Order of two Bloch levels at Γ in a tetragonal lattice with space group P4̄2₁c

A particle in the infinite continuum has H = −∇² + V, with

V = −0.6 C₁ + 0.4 C₂ + 0.3 C₃
C₁ = cos x cos z + cos y cos z
C₂ = cos x sin 2z − cos y sin 2z
C₃ = sin 2x sin y − sin x sin 2y

The coordinates are the phases bᵢ·r of the cell's reciprocal basis, so ∇² = ∂x² + ∂y² + 0.75∂z², with energies in units of ħ²b₁²/2m. Reciprocal vectors G = (h, j, l) have integer entries, and |G|² = h² + j² + 0.75l².

At Bloch vector k = (0, 0, 0), sector A is even under (x, y, z) → (−y, x, −z), and odd under (−y + π, −x + π, z + π). Sector B is even under (−x + π, y + π, −z + π), and odd under (y + π, x + π, z + π). Bound their lowest levels, E_A and E_B, and Δ = E_B − E_A.

Bounds are rounded outwards (lower ones down, upper ones up). Percentages, and bounds on Δ for this V, come from the printed numbers.

Term by term V ≥ −(0.6×2 + 0.4×2 + 0.3×2) = −2.6, and subdividing the cell proves V ≥ v = −1.21.

Sector A has symmetrized waves of kinetic energy 0.75, 1, 1.75, …, of which ten are needed.

function | kinetic energy t | mean square
f₁ = cos z | 0.75 | 1/2
f₂ = cos x + cos y | 1 | 1
f₃ = cos x sin z − cos y sin z | 1.75 | 1/2
f₄ = cos x cos y cos z | 2.75 | 1/8
f₅ = cos x cos 2z + cos y cos 2z | 4 | 1/2
f₆ = cos 2x cos z + cos 2y cos z | 4.75 | 1/2
f₇ = sin 2x sin y cos z − sin x sin 2y cos z | 5.75 | 1/4
f₈ = cos 2x sin 2z − cos 2y sin 2z | 7 | 1/2
f₉ = cos x sin 3z − cos y sin 3z | 7.75 | 1/2
f₁₀ = sin 3x sin y − sin x sin 3y | 10 | 1/2

C₁f₁ = (1/2) f₂ + (1/2) f₅
C₂f₁ = (1/2) f₃ + (1/2) f₉
C₃f₁ = f₇
Vf₁ = −0.3 f₂ + 0.2 f₃ − 0.3 f₅ + 0.3 f₇ + 0.2 f₉
C₁f₂ = f₁ + 2 f₄ + (1/2) f₆
C₂f₂ = (1/2) f₈
C₃f₂ = (1/2) f₁₀
Vf₂ = −0.6 f₁ − 1.2 f₄ − 0.3 f₆ + 0.2 f₈ + 0.15 f₁₀

So f₁ has energy θ = 0.75, and squared couplings (after normalization) w₂ = 0.3²×2 = 0.18, w₃ = 0.2² = 0.04, w₅ = 0.3² = 0.09, w₇ = 0.3²/2 = 0.045 and w₉ = 0.2² = 0.04. Orthogonal to f₁ and f₂, H ≥ t + v ≥ 1.75 − 1.21 = 0.54. So E = 0.25 is a lower bound if the Schur complement of H − E on f₁ and f₂ is nonnegative. Each other function lowers that by at most the product of its couplings over t + v − E, which leaves 1/2 × [[a, b], [b, c]], with
a = 0.5 − 0.04/0.29 − 0.09/2.54 − 0.045/4.29 − 0.04/6.29 ≥ 0.309
c = 1.5 − 0.36/1.29 − 0.09/3.29 − 0.04/5.54 − 0.0225/8.54 ≥ 1.183
b = −0.6
As a > 0 and ac ≥ b², E_A ≥ 0.25. From above, f₁ + u f₂ has energy (0.75 − 1.2 u + 2 u²)/(1 + 2 u²), and u = 0.53 gives E_A ≤ 0.44.

Sector B starts at t = 0.75, 1.75, 2.75, …, of which 15 are needed.

function | t | mean square
g₁ = sin z | 0.75 | 1/2
g₂ = cos x cos z − cos y cos z | 1.75 | 1/2
g₃ = sin x sin y cos z | 2.75 | 1/8
g₄ = cos x cos y sin z | 2.75 | 1/8
g₅ = cos 2x − cos 2y | 4 | 1
g₆ = cos x sin 2z + cos y sin 2z | 4 | 1/2
g₇ = cos 2x sin z + cos 2y sin z | 4.75 | 1/2
g₈ = sin 2x sin y sin z − sin x sin 2y sin z | 5.75 | 1/4
g₉ = sin 3z | 6.75 | 1/2
g₁₀ = cos 2x cos 2z − cos 2y cos 2z | 7 | 1/2
g₁₁ = cos x cos 3z − cos y cos 3z | 7.75 | 1/2
g₁₂ = sin 2x sin 2y cos z | 8.75 | 1/8
g₁₃ = cos x cos y sin 3z | 8.75 | 1/8
g₁₄ = sin 3x sin y cos z + sin x sin 3y cos z | 10.75 | 1/4
g₁₅ = cos 2x sin 3z + cos 2y sin 3z | 10.75 | 1/2

C₁g₁ = (1/2) g₆
C₂g₁ = (1/2) g₂ − (1/2) g₁₁
C₃g₁ = g₈
Vg₁ = 0.2 g₂ − 0.3 g₆ + 0.3 g₈ − 0.2 g₁₁
C₁g₂ = (1/4) g₅ + (1/4) g₁₀
C₂g₂ = (1/2) g₁ − g₄ + (1/4) g₇ + (1/2) g₉ − g₁₃ + (1/4) g₁₅
C₃g₂ = g₃ − g₁₂ + (1/2) g₁₄
Vg₂ = 0.2 g₁ + 0.3 g₃ − 0.4 g₄ − 0.15 g₅ + 0.1 g₇ + 0.2 g₉ − 0.15 g₁₀ − 0.3 g₁₂ − 0.4 g₁₃ + 0.15 g₁₄ + 0.1 g₁₅

Here θ = 0.75, and w₂ = 0.2² = 0.04, w₆ = 0.3² = 0.09, w₈ = 0.3²/2 = 0.045 and w₁₁ = 0.2² = 0.04. Keeping g₁ and g₂, with E = 0.648 below 2.75 − 1.21:
a = 0.102 − 0.09/2.142 − 0.045/3.892 − 0.04/5.892 ≥ 0.0416
c = 1.102 − 0.0625/0.892 − 0.045/2.142 − 0.01/2.892 − 0.04/4.892 − 0.0225/5.142 − 0.0625/6.892 − 0.02125/8.892 ≥ 0.9834
b = 0.2
As a > 0 and ac ≥ b², E_B ≥ 0.648. From above, g₁ + u g₂ has energy (0.75 + 0.4 u + 1.75 u²)/(1 + u²), and u = −0.19 gives E_B ≤ 0.712.

So far 0.208 ≤ Δ ≤ 0.462, which already puts A lower. Now let P project on a sector's n functions of least kinetic energy, listed above or not. Ritz's upper bound ignores the rest. Schur's lower bound keeps the couplings to them, but lowers V to −1.21 among them. Aronszajn's lowers W = V + 1.21 ≥ 0 to WP(PWP)⁻¹PW, and also bounds the second level, which Temple's inequality needs.

sector | n | Ritz (upper) | Schur | Aronszajn | Temple | (upper − best lower)/splitting | time
A | 1 | 0.75 | −0.39 | −0.25 | no bound | 320% | 4 ms
A | 3 | 0.414 | 0.325 | 0.336 | 0.100 | 25% | 4 ms
A | 7 | 0.366 | 0.353 | 0.354 | 0.289 | 3.8% | 4 ms
A | 19 | 0.35668 | 0.35601 | 0.35602 | 0.34964 | 0.21% | 5 ms
A | 43 | 0.3560994 | 0.3560934 | 0.3560935 | 0.3559743 | 0.0019% | 9 ms
B | 1 | 0.75 | 0.40 | 0.43 | −2.00 | 102% | 4 ms
B | 4 | 0.711 | 0.650 | 0.654 | 0.524 | 18% | 4 ms
B | 10 | 0.6752 | 0.6669 | 0.6671 | 0.6278 | 2.6% | 5 ms
B | 24 | 0.668459 | 0.668395 | 0.668396 | 0.667668 | 0.020% | 6 ms
B | 55 | 0.6684038 | 0.6684009 | 0.6684009 | 0.6683507 | 0.00093% | 12 ms

Hence 0.3123015 ≤ Δ ≤ 0.3123103, and A is lower. Among all the levels at this k (uncertified), E_A is band 2 and E_B is band 3.

First-order perturbation theory gives Δ = 0, missing the splitting. Second order gives 0.75 − 0.18/0.25 − 0.04/1 − 0.09/3.25 − 0.045/5 − 0.04/7 ≈ −0.05241 for A, which is provably too low, by about 131% of |Δ|. For B it gives 0.75 − 0.04/1 − 0.09/3.25 − 0.045/5 − 0.04/7 ≈ 0.66759, which is provably too low, by about 0.26% of |Δ|.

By Hellmann–Feynman, ⟨C⟩ is a level's slope in that term's amplitude. Every term has mean 0 in f₁ and g₁. The means in the converged states are uncertified, and the last column is proved.

term | mean in state A | in state B | Δ without the term
C₁ | 0.84 | 0.09 | [−0.000001, 0.000001]
C₂ | −0.09 | −0.22 | [0.339, 0.340]
C₃ | −0.03 | −0.06 | [0.316, 0.317]